A lower bound worked in full for HNS⁻ with N–S at 2.9 Å, (3e, 3o)

The model geometry is Cs, with these bond lengths in Å: N–S 1.69; N–H 1.04. Angle: H–N–S 104°. From there N–S is set to 2.9 Å, the pieces moving rigidly. H is the Coulomb Hamiltonian of 3 electrons in the 3 natural orbitals of a ²A″ CASSCF/cc-pVDZ solution, with 11 inner orbitals (9 a′, 2 a″) kept full.

Orbitals (Cs labels; main atomic weights):
1 (a′): σ(N–S); N 2p 55%, S 3p 44%
2 (a″): N 2pπ
3 (a′): σ*(N–S); S 3p 55%, N 2p 44%

With E_pq = Σ_σ a†_pσ a_qσ, and leaving out the constant energy of the nuclei and inner orbitals, H = Σ h_pq E_pq + ½ Σ (pq|rs)(E_pq E_rs − δ_qr E_ps). The integrals below, rounded to whole millihartrees (mEh), define this finite model, whose lower bounds say nothing about the continuum. Those not related to them by permutation symmetry are zero.
h₁₁ = −900, h₂₂ = −1142, h₃₃ = −768, h₁₃ = −320
(11|11) = 395, (22|22) = 687, (33|33) = 398, (11|22) = 419, (11|33) = 390, (22|33) = 398
(12|12) = 19, (13|13) = 185, (23|23) = 17
(11|13) = 76, (12|23) = 18, (13|22) = 216, (13|33) = 49

Enclose its lowest doublet energy E by a trial state and a certificate short enough to check.

Energy bounds are rounded outwards (lower ones down, upper ones up), and floors on eigenvalues and the certificate's constant are rounded down. Gaps come from the printed energies.

The determinant Φ with occupations |210⟩ has E₀ = 2h₁₁ + h₂₂ + (11|11) + 2(11|22) − (12|12) = −1728. These orthogonal functions have its spin:
E₃₁²Φ/2, with coupling to Φ (13|13) = 185, lies −2h₁₁ + 2h₃₃ − (11|11) + (33|33) − 2(11|22) + 2(22|33) + (12|12) − (23|23) = 227 above it
E₂₁E₃₂Φ, with squared norm 2 and coupling to Φ −h₁₃ − (11|13) + 2(12|23) − (13|22) = 64
On Φ and these, H − E₀ has the lower triangle [0; 185, 227; 64, 37, 86]. The coefficients 1, −0.54, −0.15 give E ≤ −1728 − 144.8778/1.3366 ≤ −1836.39. Full CI, which is numerically exact, gives E ≤ −1843.771, so the correlation energy E₀ − E is 115.771 mEh.

On 3 electrons, H is a sum over pairs of K = (h + h′)/2 + v, where h and h′ act on the pair's two electrons and v is their repulsion. A doublet has on average 1.5 singlet and 1.5 triplet pairs. Each costs at least K's lowest eigenvalue for its spin (the D condition). The normalized pair 11 has 2×(−900)/2 + 395 = −505.0, and 12 has (−900 − 1142)/2 + 419 ± 19. Here are K's blocks, as rounded lower triangles, each with a floor on its eigenvalues that was proved by exact elimination.
Singlet 11, 13, 22, 33: [−505.0; −118.8, −259.0; 19.0, 25.5, −455.0; 185.0, −157.0, 17.0, −370.0] ≥ −634.9
Singlet 12, 23: [−583.0; 74.0, −540.0] ≥ −638.6
Triplet 12, 23: [−621.0; −38.0, −574.0] ≥ −642.2
Triplet 13: −629.0
So E ≥ −1.5×638.6 − 1.5×642.2 = −1921.2, a gap of 67% of the correlation energy.

Holes give the Q condition. The full shell has the Fock elements F₁₁ = −900 + 395 + 2×419 − 19 + 2×390 − 185 = 909, F₂₂ = −1142 + 687 + 2×419 − 19 + 2×398 − 17 = 1143, F₃₃ = −768 + 398 + 2×390 − 185 + 2×398 − 17 = 1004 and F₁₃ = 219, and the energy tr(h + F) = 246. Its 3 holes have −F for h and the same repulsion, and form 1.5 singlet and 1.5 triplet pairs.
Singlet 11, 13, 22, 33: [−514.0; −47.4, −381.5; 19.0, 25.5, −456.0; 185.0, −85.6, 17.0, −606.0] ≥ −754.9
Singlet 12, 23: [−588.0; 124.5, −658.5] ≥ −752.7
Triplet 12, 23: [−626.0; −88.5, −692.5] ≥ −753.8
Triplet 13: −751.5
So E ≥ 246 − 1.5×754.9 − 1.5×753.8 ≥ −2017.1, a gap of 150%.

Subtracting squares first does better. Let γ_pq = ⟨E_pq⟩ and Γ_pq,rs = Σ_στ ⟨a†_pσ a†_qτ a_sτ a_rσ⟩ = Γ_qp,sr = Γ_rs,pq in a real state, so that ⟨H⟩ = Σ h_pq γ_pq + ½ Σ (pr|qs) Γ_pq,rs. ‖B‖² is ⟨B†B⟩ summed over any spin components, and P†_pq = a†_p↑a†_q↓ + a†_q↑a†_p↓ (one term if p = q).
s₁ = ‖P†₁₁ + 0.57P†₃₃ − 0.44P†₁₃‖² = 1.7121 − 1.1936γ₁₁ − 0.5185γ₃₃ + 1.3816γ₁₃ + 0.5Γ₁₁,₁₁ + 0.1936Γ₁₃,₁₃ + 0.1936Γ₁₃,₃₁ + 0.16245Γ₃₃,₃₃ − 0.88Γ₁₁,₁₃ + 0.57Γ₁₁,₃₃ − 0.5016Γ₁₃,₃₃
s₂ = ‖P†₁₂ + 0.59P†₂₃‖² = 2.6962 − γ₁₁ − 1.3481γ₂₂ − 0.3481γ₃₃ − 1.18γ₁₃ + Γ₁₂,₁₂ + Γ₁₂,₂₁ + 0.3481Γ₂₃,₂₃ + 0.3481Γ₂₃,₃₂ + 1.18Γ₁₂,₂₃ + 1.18Γ₁₂,₃₂

In ⟨H⟩ − 123.7s₁ − 16s₂, these coefficients change:
constant: −1.7121×123.7 − 2.6962×16 ≥ −254.93
γ₁₁: −900 + 1.1936×123.7 + 16 ≈ −736.35
γ₂₂: −1142 + 1.3481×16 ≈ −1120.43
γ₃₃: −768 + 0.5185×123.7 + 0.3481×16 ≈ −698.29
γ₁₃: −640 − 1.3816×123.7 + 1.18×16 ≈ −792.02
Γ₁₁,₁₁: 197.5 − 0.5×123.7 = 135.65
Γ₁₂,₁₂: 419 − 16 = 403
Γ₁₂,₂₁: 19 − 16 = 3
Γ₁₃,₁₃: 390 − 0.1936×123.7 ≈ 366.05
Γ₁₃,₃₁: 185 − 0.1936×123.7 ≈ 161.05
Γ₂₃,₂₃: 398 − 0.3481×16 ≈ 392.43
Γ₂₃,₃₂: 17 − 0.3481×16 ≈ 11.43
Γ₃₃,₃₃: 199 − 0.16245×123.7 ≈ 178.9
Γ₁₁,₁₃: 152 + 0.88×123.7 ≈ 260.86
Γ₁₁,₃₃: 185 − 0.57×123.7 ≈ 114.49
Γ₁₂,₂₃: 36 − 1.18×16 = 17.12
Γ₁₂,₃₂: 432 − 1.18×16 = 413.12
Γ₁₃,₃₃: 98 + 0.5016×123.7 ≈ 160.05
Sharing each, unrounded, among its equal moments gives new integrals, and a new K.
Singlet 11, 13, 22, 33: [−465.05; −95.57, −190.22; 19.00, 25.46, −433.43; 114.49, −166.85, 17.00, −340.48] ≥ −533.71
Singlet 12, 23: [−522.39; 17.11, −505.50] ≥ −533.04
Triplet 12, 23: [−528.39; 0.01, −528.36] ≥ −528.40
Triplet 13: at least −512.33
So E ≥ −254.93 − 1.5×533.71 − 1.5×528.40 ≥ −1848.10, a gap of 3.7%, and with the short trial state −1848.10 ≤ E ≤ −1836.39.

What each square buys, with the weights optimized afresh each time:
square | E ≥ with those up to it | E ≥ with all but it
s₁ | −1855.9 | −1921.2
s₂ | −1848.1 | −1855.9

A semidefinite program over all squares of aa, a†a† and a†a (DQG) certifies −1846.77 (a gap of 2.6%, in 0.01 s). Adding T1 and T2′, the sums of two squares of cubic operators whose three-electron terms cancel, gives −1843.772 (exact but for rounding).